Bose–Hubbard model on the lattice of corner-sharing octahedra at fixed chemical potential: moment bootstrap

Each site of the infinite lattice of corner-sharing octahedra (the anion sites of a cubic perovskite) holds any number of bosons, n = b†b. A site has 8 neighbours.
H = −Σ_⟨ij⟩ (b_i†b_j + h.c.) + 20 Σ n_i(n_i − 1) − 55 Σ n_i.
Bound e, the lowest energy per site over all particle numbers.

Bounds and proved ranges are rounded outwards (lower ends down, upper ends up). Gaps come from the rounded bounds.

For a first lower bound, dropping (b_i − b_j)†(b_i − b_j) ≥ 0 from every bond leaves 20n(n − 1) − 63n on each site. For n = 0, 1, 2, … this convex function starts 0, −63, −86, −69, −12, so e ≥ −86.

Trial states give the upper bounds −72.88 from a mean-field product with ⟨n⟩ = 1.99 and |⟨b⟩| = 1.06; −72.97 from a product of clusters of 4 sites.

The bootstrap works with the moments of a large periodic lattice's ground state, which stays a ground state when averaged over the space group, complex conjugation and the global phase. Let 1 be a neighbour of site 0, and average over the choices. Then
e = −55⟨n⟩ + 20⟨b†²b²⟩ − 8⟨b₀†b₁⟩.
Minimizing this under constraints that the ground state obeys gives a lower bound. For any operators O, the matrix ⟨O†O′⟩ is positive (positivity), and ⟨[H, O]⟩ = 0 (stationarity). As no O can lower the energy, the matrix G(O, O′) = ½⟨O†[H, O′] + O′†[H, O]⟩ is positive too (stability). For example,
G(b, b) = 55⟨n⟩ − 40⟨b†²b²⟩ + 8⟨b₀†b₁⟩
G(b†, b†) = −55 + 25⟨n⟩ + 40⟨b†²b²⟩ − 8⟨b₀†b₁⟩
G(n, n) = 8⟨b₀†b₁⟩
G(b², b²) = 70⟨b†²b²⟩ − 80⟨b†³b³⟩ + 16⟨b₀†²b₀b₁⟩
G(b†b², b†b²) = 15⟨b†²b²⟩ − 65⟨b†³b³⟩ − 40⟨b†⁴b⁴⟩ + 16⟨b₀†²b₀b₁⟩ + 8⟨b₀†³b₀²b₁⟩
G(b†², b†²) = −140 + 200⟨n⟩ + 410⟨b†²b²⟩ + 80⟨b†³b³⟩ − 32⟨b₀†b₁⟩ − 16⟨b₀†²b₀b₁⟩
G(b, b†b²) = 15⟨b†²b²⟩ − 40⟨b†³b³⟩ + 8⟨b₀†²b₀b₁⟩

The first rung is positivity for the operators 1, b₀², b₀³, and b, b† and n on site 0 and its 8 neighbours. Later rungs add stationarity and stability, which grow with the moments in use, and these groups of operators with their adjoints (not counting any that the first rung has):
hops (16 operators): b_i†b_j, n_j on bonds at site 0
cubics (82 operators): b_i, n_i b_i, n_i b_j, b_i†b_j² on the hops' bonds
pairs (33 operators): b_i², b_i b_j there
quartics (49 operators): b_i†²b_i², b_i†²b_i b_j, n_i n_j there
integers: ⟨O†(n₀ − m)(n₀ − m − 1)O′⟩ is positive, for m = 0…3 and O of degree 2 or less
Each dual certificate is checked in interval arithmetic. Its residual is controlled by a priori bounds ⟨b†ᵏbᵏ⟩ ≤ 2.6, 4.1, 4.6, 3.3, … for k = 1, 2, …, which follow from G(bᵏ, bᵏ) ≥ 0.

Each row keeps the earlier constraints. Where there was a choice, the first column shows the gap that each candidate would leave, and the best was taken. Gaps to −72.97 are relative to the size of the best trial state's hopping energy, which is 8.93.
gap if added | added | moments | largest matrix | e ≥ | gap | seconds (other candidates excluded)
– | first rung | 13 | 10 | −86.12 | 147% | 0.02
– | stationarity and stability | 23 | 10 | −86.12 | 147% | 0.03
hops 28%, cubics 57%, pairs 147%, quartics 63%, integers 146% | hops | 129 | 26 | −75.46 | 28% | 0.1
cubics 24%, pairs 25%, quartics 17%, integers 28% | quartics | 346 | 75 | −74.45 | 17% | 0.4
cubics 15%, pairs 17%, integers 16% | cubics | 990 | 75 | −74.28 | 15% | 4
pairs 15%, integers 15% | integers | 990 | 75 | −74.27 | 15% | 5
– | pairs | 990 | 75 | −74.26 | 14% | 6
The last rung has 51 stationarity equations. Its gap is 29% without stability, 24%* without quartics, 17% without hops, 16% without cubics, 15% without stationarity, 15% without integers and 15% without pairs. An asterisk means that the solver stalled short of the optimum, and the entry is the best that was certified with those constraints or some of them.

Some optimal moments of the first and last rungs follow. They are uncertified, and quantities at an optimum use their unrounded values. Extremizing a moment on the last rung, with the energy held below the best trial state's, proves a range for it. A dash marks a first-rung moment that isn't in e, or a range that wasn't calculated.
moment | first rung | last rung | proved range
⟨n⟩ | 2.07 | 1.97 | 1.82 to 2.12
⟨b†²b²⟩ | 2.23 | 2.18 | 1.78 to 2.64
⟨b₀†b₁⟩ | 2.07 | 1.17 | 0.69 to 1.42
⟨n₀n₁⟩ | – | 3.858 | –
⟨b†³b³⟩ | – | 0.729 | –
At the last optimum, G(b, b†b²)² ≤ G(b, b) G(b†b², b†b²) reads 18.0² ≤ 30.7 × 17.1. The bounds leave open whether the density is exactly 2. In all, −74.26 ≤ e ≤ −72.97. Fitted to the last rung's moments, the operator A ≈ b₀ − 2.12n₀b₀ − 0.015 Σ_j b_j − 0.033n₀ Σ_j b_j + 0.23 Σ_j n_j b_j has ⟨A†A⟩ = 0.10 before rounding, against 2.0 for its first term alone, so its square is a nearly tight constraint.

With stationarity, stability, hops, quartics and cubics added, at other chemical potentials:
coefficient of Σ n | e ≥ | trial state's e | ⟨n⟩
−35 | −39.24 | −38.32 | 1.23 to 1.66
−45 | −55.72 | −54.25 | 1.52 to 1.94
−65 | −95.30 | −93.92 | 2.03 to 2.42
−75 | −118.86 | −117.32 | 2.28 to 2.68